How a Zeeman field on C3 polarizes the rest of o-xylylene

o-Xylylene, C₈H₈, is the planar ring C(CH₂)–C(CH₂)–CH–CH–CH–CH, numbered 1 to 6 in that order, with C7 on C1 and C8 on C2. The ring atoms lie on a circle in the yz plane, with z pointing from its centre to the middle of C1–C2 and numbers increasing from +z towards +y, and outside bonds are radial (120° angles within substituents). Its bonds, and their symmetric copies, are C1–C2 = 1.52, C2–C3 = 1.46, C3–C4 = 1.36, C4–C5 = 1.45, C1–C7 = 1.36 and C–H = 1.09 Å. Ĥ is the Coulomb Hamiltonian of 8 π electrons (48 more are frozen) in 8 orbitals: π₁² π₂² π₃² π₄² of Hartree–Fock (RHF) in cc-pVDZ, and the 4 virtual π combinations closest to the STO-3G space. Its rounded integrals define a finite-basis problem, not the continuum one. Energies are in Eh, with totals counted from E(RHF) = −307.559 Eh. The Fock levels are π₁ −0.504 (18% each on C1 and C2), π₂ −0.387 (19% each on C3 and C6), π₃ −0.386 (21% each on C4 and C5), π₄ −0.261 (22% each on C7 and C8), π₅ 0.143 (21% each on C7 and C8), π₆ 0.299 (20% each on C3 and C6), π₇ 0.301 (21% each on C4 and C5) and π₈ 0.472 (19% each on C1 and C2). Percentages are uncertified weights of orbitals on atoms and, below, of vectors in excitations i → a of the RHF determinant (only the largest are listed).

ψ is the lowest of 900 ¹A₁ states (in C₂v), with energy E₀. Let O_b be the π spin S_z on atom b, in Löwdin-orthogonalized projections of the valence STO-3G functions. Adding −εO_a to Ĥ, where a is C3, changes ⟨O_b⟩ by εR_b to first order. Bound R_b, first when b is C4. Bounds are rounded outwards. Widths are taken from the printed bounds; other table entries, intermediate steps and diagnostics use unrounded values.

As an exception, the self-response's ratio to the uncoupled one comes from the printed numbers. Its range is rounded outwards.

R_b = 2⟨f|K⁻¹|g⟩, where K = Ĥ − E₀, and f and g are O_aψ and O_bψ, both triplets. An untimed diagonalization, then verified, supplies ψ and the gap in K ⪰ Δ for each symmetry in which f has a part:
symmetry | states | lowest state | Δ | f consists of | ‖f‖ | ‖g‖ | ⟨f, g⟩
³A₁ | 1168 | 44% π₃ → π₅ | 0.196 | 19% π₁ → π₆ and 19% π₂ → π₈ | 0.2661 | 0.2651 | −0.0639
³B₂ | 1184 | 74% π₄ → π₅ | 0.121 | 23% π₂ → π₆ and 15% π₂ → π₅ | 0.3073 | 0.3075 | −0.0752

For any x and y, with residuals r = f − Kx and s = g − Ky, J = ⟨f, y⟩ + ⟨x, s⟩ is off by ⟨r|K⁻¹|s⟩. As ‖2K⁻¹ − 1/Δ‖ ≤ 1/Δ, R_b lies in 2J + (⟨r, s⟩ ± ‖r‖‖s‖)/Δ, summed over symmetries (Barnsley–Robinson). With x = y = 0 this is (−0.06393 ± 0.2661×0.2651)/0.196 + (−0.07519 ± 0.3073×0.3075)/0.121 ≈ [−2.09, 0.20]. Taking x = f/ω, with f's mean excitation energy ω = 0.305 and 0.228, and y likewise, gives −1.1930 + (−0.005730 ± 0.1109×0.07193)/0.196 + (−0.02141 ± 0.1836×0.1781)/0.121 ≈ [−1.72, −1.08]. Later rows make J stationary in larger spaces: the span of O_cψ over all atoms c, or excitations of the determinant. Widths are relative to the uncertified R_b = −1.40.
x and y | dimension | ms | 2J | centre shift | ± | R_b | relative width | R_a
x = y = 0 | 0 | 9 | 0 | −0.948 | 1.141 | [−2.09, 0.20] | 164% | [0.00, 2.29]
x ∝ f, y ∝ g | 2 | 13 | −1.193 | −0.206 | 0.311 | [−1.72, −1.08] | 46% | [1.29, 1.98]
span of all O_cψ | 7 | 11 | −1.272 | −0.204 | 0.217 | [−1.70, −1.25] | 32% | [1.41, 1.89]
singles | 16 | 350 | −0.856 | −1.268 | 1.393 | [−3.52, −0.73] | 199% | [0.94, 3.82]
up to doubles | 172 | 24 | −0.883 | −1.29 | 1.388 | [−3.57, −0.78] | 199% | [1.00, 3.86]
up to triples | 748 | 28 | −1.351 | −0.248 | 0.276 | [−1.88, −1.32] | 40% | [1.50, 2.08]
up to quadruples | 1604 | 50 | −1.36 | −0.213 | 0.219 | [−1.80, −1.35] | 32% | [1.51, 1.97]
up to quintuples | 2180 | 84 | −1.3952 | −0.0065 | 0.0075 | [−1.410, −1.394] | 1.1% | [1.552, 1.568]

Pooling the symmetries, with one gap and total norms, would make the doubles' interval 1.2 times as wide. The 7 vectors made from the correlated ψ give an interval 6.2 times narrower than the 172 excitations of the determinant.

For all atoms, beside the uncertified sum over uncoupled RHF orbitals:
b | bonds from C3 | ⟨f, g⟩ | uncoupled | x ∝ f, y ∝ g | span of all O_cψ | up to quintuples | first of all the trial spaces to fix the sign
C3 | 0 | 0.1652 | 0.380 | [1.29, 1.98] | [1.41, 1.89] | [1.552, 1.568] | x ∝ f, y ∝ g
C2 | 1 | −0.0234 | −0.024 | [−0.60, 0.06] | [−0.35, −0.17] | [−0.259, −0.245] | span of all O_cψ
C4 | 1 | −0.1391 | −0.301 | [−1.72, −1.08] | [−1.70, −1.25] | [−1.410, −1.394] | x ∝ f, y ∝ g
C1 | 2 | 0.0033 | 0.0002 | [−0.20, 0.45] | [0.03, 0.21] | [0.108, 0.123] | span of all O_cψ
C5 | 2 | 0.0113 | 0.009 | [0.01, 0.64] | [0.18, 0.62] | [0.323, 0.339] | x ∝ f, y ∝ g
C8 | 2 | 0.0120 | 0.011 | [0.08, 0.63] | [0.23, 0.56] | [0.377, 0.396] | x ∝ f, y ∝ g
C6 | 3 | −0.0237 | −0.066 | [−0.93, −0.23] | [−0.83, −0.35] | [−0.517, −0.501] | x ∝ f, y ∝ g
C7 | 3 | −0.0056 | −0.009 | [−0.49, 0.06] | [−0.40, −0.08] | [−0.239, −0.220] | span of all O_cψ

The signs provably alternate with the number of bonds. By the best bounds on R_a, the self-response is 4.08 to 4.13 times the uncoupled one.